11 repelling beads joined by 12 springs

Classical beads a to k move in three dimensions. Each of the springs ab, bc, bh, cd, ci, de, dk, ef, ei, fg, fh, ij has the energy r²/2, and each of the 55 pairs of beads adds 1/r², r being their distance. Springs can cross. Enclose the lowest energy E₀.

Bounds are rounded outwards (lower ones down, upper ones up), the best c down, and energies in other dimensions up. Gaps come from the printed bounds.

For any w > 0, 1/r² ≥ m(w) − wr²/2 with m = √(2w), and equality at w = 2/r⁴. Giving each pair a weight w leaves Σ m(w) plus a quadratic form in the positions, with the matrix Ω = L − L(w), where L is the springs' graph Laplacian and L(w) that of the weights. So Ω ⪰ 0 proves E₀ ≥ Σ m(w).

Equal weights. The degrees are 1, 3, 3, 3, 3, 3, 1, 2, 3, 1, 1, and det(λ − L) = λ(λ² − 4λ + 2)(λ³ − 7λ² + 13λ − 5)(λ⁵ − 13λ⁴ + 59λ³ − 113λ² + 90λ − 22). Its lowest nonzero root, 0.4269, must cover the eigenvalue 11w of L(w), so w = 0.0388 (rounded down) and E₀ ≥ 15.32.

Paths. There are 12, 17, 16, 10 pairs at graph distances D = 1, 2, 3, 4. Try w = c/D⁴. By Cauchy–Schwarz a pair's r² is at most D times the sum of r² along a shortest path, so it loads each spring there by c/D³, shared equally among such paths. The loads, divided by c, are
bc ef: 1 + 4/8 + 6/27 + 4/64 = 1.7847
cd ci de ei: 1 + 3/8 + (25/6)/27 + (8/3)/64 = 1.571
bh fh: 1 + 3/8 + (11/3)/27 + (8/3)/64 = 1.5525
ab dk fg ij: 1 + 2/8 + 3/27 + 4/64 = 1.4236
Loads up to 1 keep Ω ⪰ 0, so c ≈ 0.5603. The unrounded c gives m ≈ 1.0586, 0.2646, 0.1176, 0.0662 and E₀ ≥ 19.74. Testing Ω directly allows c = 0.6741, for 21.65.

Free weights. E is convex in the Gram matrix of the beads, so its minimum in 10 dimensions is easy to find, and its unrounded distances give the best w, here rounded down.
pairs | D | r | w | m
ab fg | 1 | 1.313 | 0.672 | 1.1593
bc ef | 1 | 1.469 | 0.429 | 0.9263
bh fh | 1 | 1.388 | 0.539 | 1.0383
cd ci de ei | 1 | 1.400 | 0.52 | 1.0198
dk ij | 1 | 1.320 | 0.659 | 1.1480
ac eg | 2 | 2.564 | 0.0462 | 0.3040
ah gh | 2 | 2.392 | 0.0611 | 0.3496
bd bi df fi | 2 | 2.550 | 0.0473 | 0.3076
bf | 2 | 2.487 | 0.0522 | 0.3231
ce | 2 | 1.719 | 0.229 | 0.6768
ch eh | 2 | 2.208 | 0.0841 | 0.4101
cj ck ej ek | 2 | 2.572 | 0.0456 | 0.3020
di | 2 | 1.848 | 0.171 | 0.5848
ad ai dg gi | 3 | 3.696 | 0.0107 | 0.1463
af bg | 3 | 3.691 | 0.0107 | 0.1463
be cf | 3 | 2.536 | 0.0483 | 0.3108
bj bk fj fk | 3 | 3.657 | 0.0111 | 0.1490
dh hi | 3 | 2.798 | 0.0326 | 0.2553
dj ik | 3 | 3.014 | 0.0242 | 0.2200
ae cg | 4 | 3.846 | 0.00913 | 0.1351
ag | 4 | 4.783 | 0.00381 | 0.0873
aj ak gj gk | 4 | 4.640 | 0.00431 | 0.0928
hj hk | 4 | 3.958 | 0.00815 | 0.1277
jk | 4 | 3.973 | 0.00802 | 0.1266
Ω has the diagonal 0.167, 1.132, 1.023, 0.957, 1.023, 1.132, 0.167, 0.55, 0.957, 0.179, 0.179, and exact elimination finds only the positive pivots 0.167, 0.488, 0.538, 0.625, 0.744, 0.598, 0.001, 0.02, 0.02, 0.0005. So E₀ ≥ 22.930. Weights of 14 digits (<0.01 s) give 22.942899, and with the best of 150 descents in 3D,
22.942899 ≤ E₀ ≤ 22.942900.

Relative to the upper bound, the gap is 33% with equal weights, 14% with paths, 5.6% with the best c and under 0.0001% with free weights. The relaxed optimum spans 3 dimensions (numerically), with Σx² = 18.9, 16.0, 9.60 along its principal axes. The best energies found in 1D (47.7526) and in 2D (23.9980) obey the same bound.